Relaxation rate of a facilitated spin chain with a softened constraint

In equilibrium the sites of an infinite chain independently hold 0 or 1, with probabilities 2/3 and 1/3. Site i is redrawn at rate 1 if all of {i − 1, i + 1} are 1, and at rate 1/10 otherwise. Bound the generator's gap Δ.

All bounds are rounded outwards (lower ones down, upper ones up). The percentage width comes from the printed bounds, as does the percentage after “at least”, which is rounded down.

Minus the generator is H = Σhᵢ, where hᵢ = g(1 − average over site i), and the rate g depends on the context, which is written with a dot for that site. Comparison with independent sites gives Δ ≥ 1/10.

On 2 free sites (in parentheses) between fixed ones, the nonzero blocks of H are
0(00,01,10,11)0: [[2,−1,−1,0], [−2,3,0,−1], [−2,0,3,−1], [0,−2,−2,4]]/30, eigenvalues 0, 1/10 (×2), 1/5
0(00,01,10,11)1 (and 1 more with this spectrum): [[2,−1,−1,0], [−2,3,0,−1], [−2,0,12,−10], [0,−2,−20,22]]/30, characteristic polynomial x(10x − 1)(50x² − 60x + 7), eigenvalues 0, 1/10, (6 − √22)/10, (6 + √22)/10
1(00,01,10,11)1: [[2,−1,−1,0], [−2,12,0,−10], [−2,0,12,−10], [0,−20,−20,40]]/30, characteristic polynomial x(5x − 2)(5x² − 9x + 1), eigenvalues 0, (9 − √61)/10, 2/5, (9 + √61)/10

On 3 free sites, the slowest blocks of H are
0(000,001,010,011,100,101,110,111)0: [[3,−1,−1,0,−1,0,0,0], [−2,4,0,−1,0,−1,0,0], [−2,0,4,−1,0,0,−1,0], [0,−2,−2,5,0,0,0,−1], [−2,0,0,0,4,−1,−1,0], [0,−2,0,0,−2,14,0,−10], [0,0,−2,0,−2,0,5,−1], [0,0,0,−2,0,−20,−2,24]]/30, characteristic polynomial x(10x − 1)²(5x − 1)²(250x³ − 375x² + 110x − 8), eigenvalues 0, 1/10 (×2), 0.113, 1/5 (×2), 0.249, …
0(000,001,010,011,100,101,110,111)1 (and 1 more with this spectrum): [[3,−1,−1,0,−1,0,0,0], [−2,4,0,−1,0,−1,0,0], [−2,0,13,−10,0,0,−1,0], [0,−2,−20,23,0,0,0,−1], [−2,0,0,0,4,−1,−1,0], [0,−2,0,0,−2,14,0,−10], [0,0,−2,0,−2,0,14,−10], [0,0,0,−2,0,−20,−20,42]]/30, eigenvalues 0, 1/10, 0.113, 0.145, 0.220, …

A short certificate, checked exactly, is M = 0.5{h₁,h₂} + 0.5{h₂,h₃} + {h₁,h₃} + ΣᵢΣ_P aᵢ(P) g(P) Pᵢ ≥ 0, where h = Σg(P) P, with one projector P for each context:
context | g | a₁, a₂, a₃ | g − Σa
0·0, 1·0 | 1/10 | 0, 0, 0.01 | 0.09
0·1 | 1/10 | 0.02, 0, −0.01 | 0.09
1·1 | 1 | 0.2, 0.4, 0.31 | 0.09
The anticommutators have total weight 1 at each distance up to 2, as in H², and farther terms commute and have products ≥ 0. So the translates of M add up to at most H² − 0.09H, and Δ ≥ 0.09.

Upper bounds. A test function Σₓe^(ikx)uₓ gives Δ ≤ f/S, its Dirichlet form over its variance, per site. Below, [w] is 1 where the string w occurs and 0 elsewhere. For u = [00] at k = 0, f sums probability × rate × |change|² over one direction of each move that contributes: 0(1→0)0 4/27 × 1/15 × 4; 0(1→0)1 2/27 × 1/15 × 1; 1(1→0)0 2/27 × 1/15 × 1. S is the Fourier sum of the covariances at all distances, and both come from unrounded values. The best few distinct bounds from each length of string, with k the best multiple of π/2 or π/3 for each u:
u | mean | covariance at distance 0, 1, … | k | S | f | Δ ≤
[0] | 2/3 | 2/9 | 0 | 2/9 | 2/45 | 1/5
[00] | 4/9 | 20/81, 8/81 | 0 | 4/9 | 4/81 | 1/9
[01] | 2/9 | 14/81, −4/81 | π | 22/81 | 22/405 | 1/5
[000] | 8/27 | 152/729, 80/729, 32/729 | 0 | 376/729 | 236/3645 | 59/470
[001] | 4/27 | 92/729, −16/729, −16/729 | π/2 | 124/729 | 88/3645 | 22/155
[0000] | 16/81 | 1040/6561, 608/6561, 320/6561, 128/6561 | 0 | 3152/6561 | 448/6561 | 28/197
[00000] | 32/243 | 0.114, 0.0704, 0.0412, 0.0217, … | 0 | 0.398 | 0.0640 | 0.161
[000000] | 64/729 | 0.0801, 0.0508, 0.0313, 0.0183, … | 0 | 0.308 | 0.0558 | 0.182
Optimizing u on 2, 3, 7, 9 sites (2, 4, 64, 256 parameters, 0.7 s) gives Δ ≤ 0.1102, 0.10905, 0.108861, 0.108861 at k = 0.

Lower bounds. Let εₘ be the least nonzero level of m consecutive terms with the worst fixed boundary. Terms more than 1 apart commute, so their products are ≥ 0, and ‖h‖ ≤ 1. Squaring the block and adding its translates, as Knabe did, then gives Δ ≥ (mεₘ − 1)/(m − 1), which no length below makes positive. Gosset and Mozgunov's weights j(m + 1 − j) on the terms give (75/77)(ε₈ − 1/15) at m = 8. More flexibly, a semidefinite program makes Σᵢⱼhᵢhⱼ/(m − |i − j|) − γΣhᵢ/m + Y⊗1 − 1⊗Y ≥ 0 on the block, where Y acts on the excited states of m − 1 terms, within each class of strings that they connect. Over all translates Y cancels and only distant products are missing, so H² ≥ γH and Δ ≥ γ.
m | largest matrix | εₘ ≥ | that boundary | Gosset–Mozgunov | unknowns in Y | γ | seconds
2 | 4 | 1/10 | 0…0 | none | 4 | fails (≈ −0.016) | 0.01
3 | 8 | 1/10 | 0…0 | none | 24 | 0.10850 | 0.02
4 | 16 | 1/10 | 0…0 | none | 112 | 0.108806 | 0.04
5 | 32 | 1/10 | 0…0 | none | 480 | 0.108853 | 0.1
6 | 64 | 1/10 | 0…0 | none | – | not run | <0.01
7 | 128 | 0.099999 | 0…0 | 0.0166 | – | not run | 0.03
8 | 256 | 0.099999 | 0…0 | 0.0324 | – | not run | 0.2

What mattered at m = 5. Each version of that inequality is limited by a worst block state (uncertified), whose products at distance 0, 1, … add up to about the best γ, in units of its energy. With Y = 0 it has 50, ≈0, ≈0, ≈0, 50% of its energy on successive terms (averaged over degenerate states), whereas Y forces equal shares.
version | % of its energy in the leading contexts | products by distance | γ
Y = 0 | 0·0: 66, 0·1: 17, 1·0: 17 | 0.1000, ≈0, ≈0, ≈0, ≈0 | 0.0999
no products beyond distance 1 | 0·0: 61, 0·1: 18, 1·0: 18, 1·1: 3 | 0.123, −0.017 | 0.1057
full | 0·0: 70, 0·1: 15, 1·0: 15, 1·1: 1 (100% in all before rounding) | 0.107, ≈0, 0.001, 0.0001, ≈0 | 0.108853

So 0.108853 ≤ Δ ≤ 0.108861, a width of 0.0073% of the upper bound. The level ε₈ ≤ 0.100001, with 50, ≈0, ≈0, ≈0, ≈0, ≈0, ≈0, 50% of its energy on successive terms (averaged over its degenerate states), lies at least 8.1% below Δ: the ends put it inside the bulk gap.